Where the heavier nuclei go in HeH₄⁵⁺ as a piece of the face-centred cubic lattice

Sites 1–5 are fixed at (0,0,0), (1,1,0), (1,2,1), (2,1,1) and (3,2,1), in units of 1.1/√2. Arrangement I has He on 1; II has He on 2; III has He on 3; IV has He on 4; V has He on 5. The other sites hold protons. An electron in ℝ³ has H = −½Δ − Σ Zᵢ/rᵢ in atomic units, Zᵢ being the 5 charges and rᵢ its distances to them. How do I, II, III, IV and V rank by the ground energy E, and by E + U with the nuclear repulsion U?

Bounds are rounded outwards (lower ones down, upper ones up). Differences and the percentage come from the printed bounds.

First, each one's point group, its repulsion, and the upper bound from an atomic orbital exp(−Zᵢrᵢ) on the best site:
I (C₁): U = 6/1.1 + 1/√2.42 + 5/√3.63 + 2/√8.47 is in [9.408897, 9.408898]. Site 1 feels the potential 1/1.1 + 2/1.91 + 1/2.91 ≈ 2.30, and gives E ≤ −4.26.
II (C₁): U = 8/1.1 + 1/√2.42 + 4/√3.63 + 1/√8.47 is in [10.358611, 10.358612]. Site 2 feels the potential 3/1.1 + 1/1.91 ≈ 3.25, and gives E ≤ −5.14.
III (C₁): U = 7/1.1 + 2/√2.42 + 4/√3.63 + 1/√8.47 is in [10.092344, 10.092345]. Site 3 feels the potential 2/1.1 + 1/1.56 + 1/1.91 ≈ 2.98, and gives E ≤ −4.90.
IV (C₁): U = 8/1.1 + 1/√2.42 + 4/√3.63 + 1/√8.47 is in [10.358611, 10.358612]. Site 4 feels the potential 3/1.1 + 1/1.91 ≈ 3.25, and gives E ≤ −5.14.
V (C₁): U = 6/1.1 + 2/√2.42 + 4/√3.63 + 2/√8.47 is in [9.526857, 9.526858]. Site 5 feels the potential 1/1.1 + 1/1.56 + 1/1.91 + 1/2.91 ≈ 2.42, and gives E ≤ −4.37.

By Lieb's monotonicity theorem, E can't fall if none of the 10 distances shrinks. No matching of equal nuclei does that for any two of I, II, III, IV and V.

Write E = −k²/2. Relative to −½Δ + k²/2, each k/rᵢ has the eigenvalue 1/n on the nth shell of Sturmians (hydrogen orbitals with exponent k) about its site. Raising these to 1/(N+1) past shell N can only strengthen the attraction, and dropping them only weaken it, so finite matrices enclose E (Birman–Schwinger). The table has these enclosures, and how many of the 10 pairs they order.
N | I | II | III | IV | V | by E | by E+U | time
2 | [−5.73, −3.46] | [−6.01, −4.03] | [−5.93, −3.95] | [−6.02, −4.06] | [−5.76, −3.59] | 0 | 0 | 0.2 s
4 | [−4.82, −4.47] | [−5.43, −5.13] | [−5.31, −5.00] | [−5.45, −5.14] | [−4.93, −4.55] | 6 | 0 | 0.2 s
6 | [−4.73, −4.62] | [−5.368, −5.283] | [−5.242, −5.159] | [−5.382, −5.297] | [−4.83, −4.72] | 8 | 8 | 0.7 s
9 | [−4.697, −4.662] | [−5.348, −5.319] | [−5.222, −5.193] | [−5.363, −5.334] | [−4.803, −4.767] | 9 | 8 | 6.4 s

N = 9 leaves open II/IV in E, and I/V, II/IV in E + U. The ground state is invariant under its point group, and the same shells give a floor ρ under the second invariant level. So an invariant Gaussian trial function with variance σ² has Temple's E ≥ ⟨H⟩ − σ²/(ρ − ⟨H⟩).
I: 565 functions (16 s) give E ≤ ⟨H⟩ ≤ −4.683380 and σ² ≤ 0.000111; with ρ = −3.89, E(I) ≥ −4.683380 − 0.000111/0.79338 ≥ −4.68352.
II: 565 functions (16 s) give E ≤ ⟨H⟩ ≤ −5.3371860 and σ² ≤ 0.000135; with ρ = −3.7, E(II) ≥ −5.3371860 − 0.000135/1.637186 ≥ −5.337269.
IV: 565 functions (16 s) give E ≤ ⟨H⟩ ≤ −5.3515790 and σ² ≤ 0.000160; with ρ = −3.63, E(IV) ≥ −5.3515790 − 0.000160/1.721579 ≥ −5.351672.
V: 565 functions (18 s) give E ≤ ⟨H⟩ ≤ −4.789091 and σ² ≤ 0.000127; with ρ = −3.84, E(V) ≥ −4.789091 − 0.000127/0.949091 ≥ −4.78923.

With the best bounds above, the differences in E are II − IV in [0.01431, 0.01449], III − II in [0.115, 0.145], V − III in [0.403, 0.433] and I − V in [0.10557, 0.10585]. So IV < II < III < V < I. The widest enclosure is 4.3% of the least difference between IV and I, 0.668059. The differences in E + U are V − I in [0.01210, 0.01239], III − V in [0.132, 0.162], IV − III in [0.107, 0.137] and II − IV in [0.01430, 0.01449]. So I < V < III < IV < II.